Bazley's bounds for two particles on a sphere, with Rydberg-dressed repulsion

Two spin-½ fermions on the surface of a sphere in ℝ³ have H = −½(∇₁² + ∇₂²) + V, with V = 200/(1 + r⁶) along the chord r, for unit radius. E is the lowest level of symmetry ¹D°, whose states are functions of r times (x₁y₂ − x₂y₁)(z₁ − z₂) + (x₁z₂ − x₂z₁)(y₁ − y₂).

Bounds are rounded outwards (lower ones down, upper ones up). Gaps come from the printed numbers.

Write the state as f(r) times the free state with orbital momenta 1 and 2. On f, H = 4 + K + V, and means ⟨…⟩ have the weight r⁵(4 − r²) on [0, 2]. Here Krᵏ = ¼k(k + 8) rᵏ − k(k + 4) rᵏ⁻², so Kr² = −12 + 5r². ⟨Krᵏ⟩ = 0 gives ⟨r²⟩ = 12/5, ⟨r⁴⟩ = 32/5, ⟨r⁶⟩ = 128/7, ⟨r⁸⟩ = 384/7 and ⟨r¹⁰⟩ = 512/3.

K has eigenfunctions f₀ = 1 and f₁ = 1 − (5/12)r², at 0 and 5, and ⟨f₁²⟩ = ⟨1 − (5/6)r² + (25/144)r⁴⟩ = 1 − 2 + 10/9 = 1/9. If P projects on the first n, Schwarz's inequality gives Bazley's V ≥ P(PV⁻¹P)⁻¹P. K plus this smaller operator is an n × n matrix with all other levels untouched, so its levels are lower bounds. V⁻¹ = (1 + r⁶)/200 needs
⟨f₀|1 + r⁶|f₀⟩ = ⟨1 + r⁶⟩ = 1 + 128/7 = 135/7
⟨f₀|1 + r⁶|f₁⟩ = ⟨1 − (5/12)r² + r⁶ − (5/12)r⁸⟩ = 1 − 1 + 128/7 − 160/7 = −32/7
⟨f₁|1 + r⁶|f₁⟩ = ⟨1 − (5/6)r² + (25/144)r⁴ + r⁶ − (5/6)r⁸ + (25/144)r¹⁰⟩ = 437/189.
Normalized, V⁻¹ ≈ [[0.09643, −0.06857], [−0.06857, 0.1040]], which is inverted before rounding.
n = 1 gives the level 200/(135/7) ≈ 10.370, but f₁ stays at 5, so only E − 4 ≥ 5.
For n = 2, inverting and adding K gives [[19.5170, 12.8625], [12.8625, 23.0879]], with lowest eigenvalue 21.30245 − √(1.78545² + 12.8625²) ≈ 8.317 < 12, so E − 4 ≥ 8.316.

Rayleigh–Ritz in the same functions gives upper bounds. Here are the bounds on E − 4, with gaps relative to V's shift of this level, about 8.58.
n | lower | upper | gap
1 | 5.000 | 25.725 | 242%
2 | 8.316 | 10.124 | 21%
4 | 8.571 | 8.582 | 0.13%
8 | 8.5759105 | 8.5759151 | 5.4×10⁻⁵%
16 | 8.57591425461 | 8.57591425489 | 3.3×10⁻⁹%
Altogether 12.57591425461 ≤ E ≤ 12.57591425489.